Building the Kantorovich potential of three electrons on 7 sites of a triangular lattice

A finite lattice model has three electrons, at most one per site. Along two unit vectors at 60°, the sites are A (0,0), B (1,0), C (0,1), D (1,1), E (2,1), F (3,1), G (1,2):

  A B
   C D E F
      G

The softened Coulomb pair energy 120/(r + 2) is rounded to w = 40, 32, 30, 26, 24, 21 at squared distances r² = 1, 3, 4, 7, 9, 13. The mean occupations are ρ = A 0.5, B 0.4, C 0.5, D 0.5, E 0.4, F 0.3, G 0.4. A plan is a mixture of configurations (lists of occupied sites) with these means, and V is the least mean repulsion of any plan. No quantum state with these occupations has less.

The pair energies are
   B  C  D  E  F  G
A 40 40 32 26 21 26
B    40 40 32 26 30
C       40 30 24 32
D          40 30 40
E             40 40
F                32

Given any potential u on the sites, call a configuration's repulsion minus its sum of u its net energy. If c is the lowest of the 35 net energies, averaging gives V ≥ c + Σ u_i ρ_i. Start from the Hartree potential Σ_{j≠i} w_ij ρ_j, rounded: u = A 79, B 93, C 88, D 93, E 89, F 77, G 87. The lowest is BFG, with c = 88 − 93 − 77 − 87 = −169, so V ≥ −169 + 260.7 = 91.7.

If every lowest configuration has at most k electrons in a set S, but ρ(S) > k, raising u on S by δ gains δ(ρ(S) − k), until a fuller configuration ties. Each step scans many sets for an S with a large gain. It lists the configurations that are lowest, then one that ties with them soonest and its present net energy.
1. S = ACDG has ρ = 1.9 but gets 1 from BFG. ADF has 2 there, at 83 − 79 − 93 − 77 = −166, so δ = 3. Now u = (82, 93, 91, 96, 89, 77, 90), c = −172, V ≥ 94.4.
2. S = DEG has ρ = 1.3 but gets 1 from ADF, BCG, BFG. ADG has 2 there, at 98 − 82 − 96 − 90 = −170, so δ = 2. Now u = (82, 93, 91, 98, 91, 77, 92), c = −174, V ≥ 95.
3. S = ACE has ρ = 1.4 but gets at most 1 from ADF, ADG, BCG, BEG, BFG. ADE has 2 there, at 98 − 82 − 98 − 91 = −173, so δ = 1. Now u = (83, 93, 92, 98, 92, 77, 92), c = −175, V ≥ 95.4.
4. S = CDEFG has ρ = 2.1 but gets 2 from ADE, ADF, ADG, AEG, BCE, BCG, BEG. CEG has 3 there, at 102 − 92 − 92 − 92 = −174, so δ = 1. Now u = (83, 93, 93, 99, 93, 78, 93), c = −177, V ≥ 95.5.

The lowest configurations can now be mixed into ρ, and such a plan attains the bound:
probability | configuration | repulsion | sum of u
0.3 | ADF | 32 + 21 + 30 = 83 | 260
0.3 | BCE | 40 + 32 + 30 = 102 | 279
0.2 | ADG | 32 + 26 + 40 = 98 | 275
0.1 | BCG | 40 + 30 + 32 = 102 | 279
0.1 | CEG | 30 + 32 + 40 = 102 | 279
Hence V = 0.3·83 + 0.3·102 + 0.2·98 + 0.1·102 + 0.1·102 = 95.5, which is 34.63 below the mean field, Σ_{i<j} w_ij ρ_i ρ_j = 130.13. Relative to that 34.63, the gap was 11% initially, 3.2% after step 1, 1.4% after step 2 and 0.29% after step 3.

Since c doesn't depend on ρ, the same u is a tangent bound for every other density:
charge moved | tangent bound | exact | an optimal plan
0.1 from F to A | 95.5 + 0.1·5 = 96 | 96.4 | 0.3 ADG + 0.3 BCE + 0.2 ADF + 0.1 ACE + 0.1 BCG
0.2 from G to B | 95.5 + 0.2·0 = 95.5 | 96.9 | 0.4 BCE + 0.3 ADF + 0.1 ABD + 0.1 ADG + 0.1 BCG
0.4 from A to E | 95.5 + 0.4·10 = 99.5 | 100.8 | 0.4 BEG + 0.2 CDE + 0.2 CDF + 0.1 ADE + 0.1 CEF
0.5 from A to D | 95.5 + 0.5·16 = 103.5 | 106.2 | 0.4 CDE + 0.3 BDG + 0.1 BDF + 0.1 CDF + 0.1 DFG